Replacing the long-range repulsion in a C₁₀H₁₀ hydrocarbon with one square by a short-range lower bound

The molecule is C₁₀H₁₀, with the SMILES C=CC(C=C)=CC1=CC=C1. Its 10 carbons, numbered in that order, have one π orbital each, and the 10 bonds are 1–2–3–4–5, 6–7–8–9–10, 3–6 and 7–10. The Hamiltonian is H = −t Σ hᵢⱼ + U Σ nᵢ↑nᵢ↓ + Σ Vᵢⱼ(nᵢ − 1)(nⱼ − 1), where hᵢⱼ = Σσ (c†ᵢσ cⱼσ + h.c.) hops along a bond. Here t = 2.4 eV and U = 8 eV. The geometry is idealized as flat, with bonds of 1.4 Å, regular rings, radial bonds from the rings and 120° angles in the chains; 1–2–3–4, 6–3–4–5, 2–3–6–7 and 3–6–7–10 are trans. The last sum has each pair of atoms once. At r Å apart, Vᵢⱼ is the screened form U/(2√(1 + 0.6117r²)) rounded to 0.01 eV, which at the shortest distances gives 2.70 eV at 1.40 Å, 2.17 eV at 1.98 Å and 1.87 eV at 2.42 Å.

E₀ is the lowest energy of this finite Pariser–Parr–Pople model with 10 π electrons. How much of the repulsion can a short-range model keep, while staying below it as an operator?

Bounds are rounded outwards (lower ones down, upper ones up), and the uniform repulsion W is rounded down. Errors come from the printed numbers.

Up to one-body terms the repulsion is ½Σᵢⱼ Vᵢⱼnᵢnⱼ, with Vᵢᵢ = U. Some of its rows are:
atom 1: 8.00, 2.70, 1.87, 1.31, 1.16, 1.66, 1.16, 0.94, 0.81, 0.94
atom 2: 2.70, 8.00, 2.70, 1.87, 1.66, 1.87, 1.31, 1.09, 0.89, 0.99
atom 3: 1.87, 2.70, 8.00, 2.70, 1.87, 2.70, 1.87, 1.53, 1.15, 1.28
atom 4: 1.31, 1.87, 2.70, 8.00, 2.70, 1.87, 1.66, 1.67, 1.18, 1.17
atom 5: 1.16, 1.66, 1.87, 2.70, 8.00, 1.31, 1.16, 1.20, 0.91, 0.90
atom 6: 1.66, 1.87, 2.70, 1.87, 1.31, 8.00, 2.70, 1.77, 1.42, 1.77
atom 7: 1.16, 1.31, 1.87, 1.66, 1.16, 2.70, 8.00, 2.70, 2.17, 2.70
atom 8: 0.94, 1.09, 1.53, 1.67, 1.20, 1.77, 2.70, 8.00, 2.70, 2.17

Put xᵢ = nᵢ − 1, so that Σxᵢ = 0; all eigenvalues below are on such neutral vectors. If V − W is positive semidefinite on them, dropping ½x·(V − W)x can only lower the energy. This is Onsager's argument, and it leaves the repulsion W and a one-body potential. The simpler model's ground state, tried in the full H, also gives an upper bound. A uniform on-site W can be as large as V's least eigenvalue, 4.632 eV, whose charge pattern is (0.14, −0.27, 0.49, −0.25, 0.12, −0.42, 0.49, −0.26, 0.20, −0.25). With W = 4.63 eV, the dropped term's mean in H's numerical ground state is spread over V's eigenvectors as follows.

eigenvalue v | ⟨x²⟩ along it | ½(v − 4.63)⟨x²⟩
4.632 | 0.5247 | 0.001
4.741 | 0.4532 | 0.025
5.170 | 0.4828 | 0.130
5.212 | 0.3947 | 0.115
5.652 | 0.3287 | 0.168
5.845 | 0.2744 | 0.167
6.936 | 0.1855 | 0.214
7.825 | 0.0874 | 0.140
10.676 | 0.0507 | 0.153

A small semidefinite program then chooses, for each of three ranges, a W that is positive semidefinite on neutral vectors and makes that mean nearly least, and V − W ⪰ 0 is checked exactly after rounding. The table has each entry where some W isn't 0.

atom or pair | V | W on-site | W up to one bond | W up to two bonds
1 | 8.00 | 5.93 | 6.13 | 6.50
2 | 8.00 | 4.14 | 5.73 | 5.96
3 | 8.00 | 4.48 | 5.30 | 6.16
4 | 8.00 | 4.44 | 5.37 | 5.72
5 | 8.00 | 5.85 | 6.24 | 6.10
6 | 8.00 | 4.72 | 5.44 | 5.70
7 | 8.00 | 4.31 | 5.11 | 6.25
8 | 8.00 | 4.60 | 5.73 | 6.18
9 | 8.00 | 5.14 | 6.04 | 7.01
10 | 8.00 | 4.53 | 5.50 | 6.81
1–2 | 2.70 | 0 | 0.74 | 1.04
2–3 | 2.70 | 0 | 0.42 | 0.95
3–4 | 2.70 | 0 | 0.33 | 0.88
3–6 | 2.70 | 0 | 0.34 | 0.74
4–5 | 2.70 | 0 | 0.65 | 0.75
6–7 | 2.70 | 0 | 0.38 | 0.77
7–8 | 2.70 | 0 | 0.33 | 1.00
7–10 | 2.70 | 0 | 0.17 | 1.39
8–9 | 2.70 | 0 | 0.69 | 1.42
9–10 | 2.70 | 0 | 0.57 | 1.66
1–3 | 1.87 | 0 | 0 | 0.37
2–4 | 1.87 | 0 | 0 | 0.08
2–6 | 1.87 | 0 | 0 | 0.14
3–5 | 1.87 | 0 | 0 | 0.39
3–7 | 1.87 | 0 | 0 | 0.21
4–6 | 1.87 | 0 | 0 | 0.13
6–8 | 1.77 | 0 | 0 | −0.02
6–10 | 1.77 | 0 | 0 | 0.19
7–9 | 2.17 | 0 | 0 | 0.97
8–10 | 2.17 | 0 | 0 | 0.83

Each interacting model's energy is certified by Barta's inequality in Lieb's cone of spin-reflection-positive states, in about 0.4 s. The best determinant found, which breaks spin symmetry with |n↑ − n↓| up to 0.69, gives −16.309 eV, which is 1.651 eV above the last row's upper bound. Errors are measured from that bound, as shares of this correlation energy.

W | largest eigenvalue of V − W | dropped term's mean in H's state | Σ⟨nᵢ↑nᵢ↓⟩ in the simpler model | E₀ ≥ | E₀ ≤ | lower bound's error
none (Hartree) | 10.68 | 7.553 | degenerate | −28.077 | – | 613%
uniform on-site | 6.05 | 1.113 | 1.54 | −19.163 | −17.857 | 73%
on-site | 5.94 | 0.913 | 1.50 | −18.949 | −17.875 | 60%
up to one bond | 4.11 | 0.347 | 1.44 | −18.324 | −17.942 | 22%
up to two bonds | 1.72 | 0.209 | 1.42 | −18.175 | −17.955 | 13%
all of V | 0.00 | 0.000 | 1.39 | −17.961 | −17.960 | –

Cutting V off in the fluctuations x, while keeping the one-body potential, isn't safe. Taking U alone or U and the bonds' Vᵢⱼ as W leaves least eigenvalues of −3.37 and −3.60 eV in V − W, and gives energies of about −14.822 and −17.767 eV, both above E₀.